(A + E)⊗e pseudo-Jahn–Teller model with anharmonicity: lowest level of a sector

A level |s⟩ (σz = −1) and two degenerate levels |i⟩ (σz = +1) are mixed by two degenerate vibrations aᵢ. Their number of quanta, N = Σaᵢ†aᵢ, has no cut-off, and in units of one quantum
H = N + σz + 0.1N(N − 1) + 0.8Σᵢ(|s⟩⟨i| + |i⟩⟨s|)(aᵢ + aᵢ†).
Enclose the lowest energy E among the states that H connects to |s⟩ with no quanta.

Bounds are rounded outwards (lower ones down, upper ones up). Gaps, misses and percentage errors come from the printed numbers.

Rotations and reflections leave one state for each N: (Σaᵢ†²)ʲ on the starting state for N = 2j, and Σaᵢ†|i⟩⟨s| on that for N = 2j+1. Raising an |s⟩ state gives Σaᵢaᵢ† = N + 2 as the squared norm, and lowering it gives N. In this chain d(n) = ⟨n|H|n⟩ and β(n) = ⟨n−1|H|n⟩², counting sites from 0.
d(2j) = 2j − 1 + 0.1(2j)(2j−1) = 0.4j² + 1.8j − 1, β(2j) = 0.64(2j).
d(2j+1) = (2j+1) + 1 + 0.1(2j+1)(2j) = 0.4j² + 2.2j + 2, β(2j+1) = 0.64(2j+2).
Thus d = −1, 2, 1.2, 4.6, 4.2, 8, 8, 12.2, … and β = 0, 1.28, 1.28, 2.56, 2.56, 3.84, 3.84, 5.12, ….

For any weight q > 0, a link can lower the energy by at most qψ(n)² + (β/q)ψ(n−1)², by a completed square. So H ≥ diag R, with R(n) = d(n) − q(n) − β(n+1)/q(n+1) and q(0) = 0. The weights q(2j) = 2j and q(2j+1) = 1.25(2j+2) give
R(2j) = 0.4j² + 1.8j − 1 − 2j − 0.512 = 0.4j² − 0.2j − 1.512,
R(2j+1) = 0.4j² + 2.2j + 2 − 1.25(2j+2) − 0.64 = 0.4j² − 0.3j − 1.14.
So R = −1.512, −1.14, −1.312, −1.04, −0.312, … and E ≥ R(0) = −1.512.

Now keep sites 0 to 4 exact. For the tail, q(2j) = 1.25(2j) and q(2j+1) = 1.25(2j+2) give
R(2j) = 0.4j² + 1.8j − 1 − 1.25(2j) − 0.512 = 0.4j² − 0.7j − 1.512,
R(2j+1) = 0.4j² + 2.2j + 2 − 1.25(2j+2) − 0.512 = 0.4j² − 0.3j − 1.012.
Beyond site 4, R(n) ≥ R(5) = −0.012 ≥ x = −1.449, so there the pivots of H − x, eliminated inwards by p(n) = d(n) − x − β(n+1)/p(n+1), are at least q(n). From q(5) = 7.5, rounding down:
p(4): 5.649 − 3.84/7.5 → 5.137
p(3): 6.049 − 2.56/5.137 → 5.55
p(2): 2.649 − 2.56/5.55 → 2.187
p(1): 3.449 − 1.28/2.187 → 2.863
p(0): 0.449 − 1.28/2.863 → 0.001
All are positive, so E ≥ −1.449. The state ψ = (50, −20, 10, −3, 1) has Σψ² = 3010 and Σdψ² = −2500 + 800 + 120 + 41.4 + 4.2 = −1534.4, and the links subtract 2(1000√1.28 + 200√1.28 + 30√2.56 + 3√2.56) ≥ 2820.8, so ⟨H⟩ ≤ (−1534.4 − 2820.8)/3010 ≤ −1.446.

The coupling lowers the level by S = d(0) − E ≈ 0.447. Each row is a separate certificate, whose pivots keep more digits than the worked ones.
last site kept | lower (pivots) | upper (chain cut there) | gap/S | time
1 | −1.82 (tail) | −1.37 | 1.0 | 4 ms
2 | −1.450 | −1.434 | 0.036 | 4 ms
3 | −1.4474 | −1.4459 | 0.0034 | 4 ms
4 | −1.44729 | −1.44715 | 3.1e-4 | 3 ms
6 | −1.44725998 | −1.44725967 | 6.9e-7 | 5 ms
7 | −1.4472598984 | −1.4472598895 | 2.0e-8 | 5 ms
(tail): set by the least R further out.

The bound −1.512 misses by 14% of S, of which 88% is ⟨R⟩ − R(0) and 12% the dropped squares. Uncertified, ⟨N⟩ ≈ 0.209 and ⟨σz⟩ ≈ −0.734.

Second-order perturbation theory about site 0 gives −1 − 1.28/3 ≈ −1.42667, which is too high by 4.6% of S. Fourth order adds (1.28/3²)(1.28/3 − 1.28/2.2) ≈ −0.02207, and the sum, −1.44874, is too low by 0.33% of S.

With the couplings scaled by λ, new round weights, and the miss and S taken from each row's upper bound:
λ | bound from the least R | E | its miss/S
0.25 | −1.03200 | [−1.02676, −1.02675] | 20%
0.5 | −1.1280 | [−1.1081, −1.1080] | 19%
1.5 | −2.152 | [−2.049, −2.048] | 9.9%
2 | −3.060 | [−2.912, −2.911] | 7.8%
3 | −5.640 | [−5.236, −5.235] | 9.6%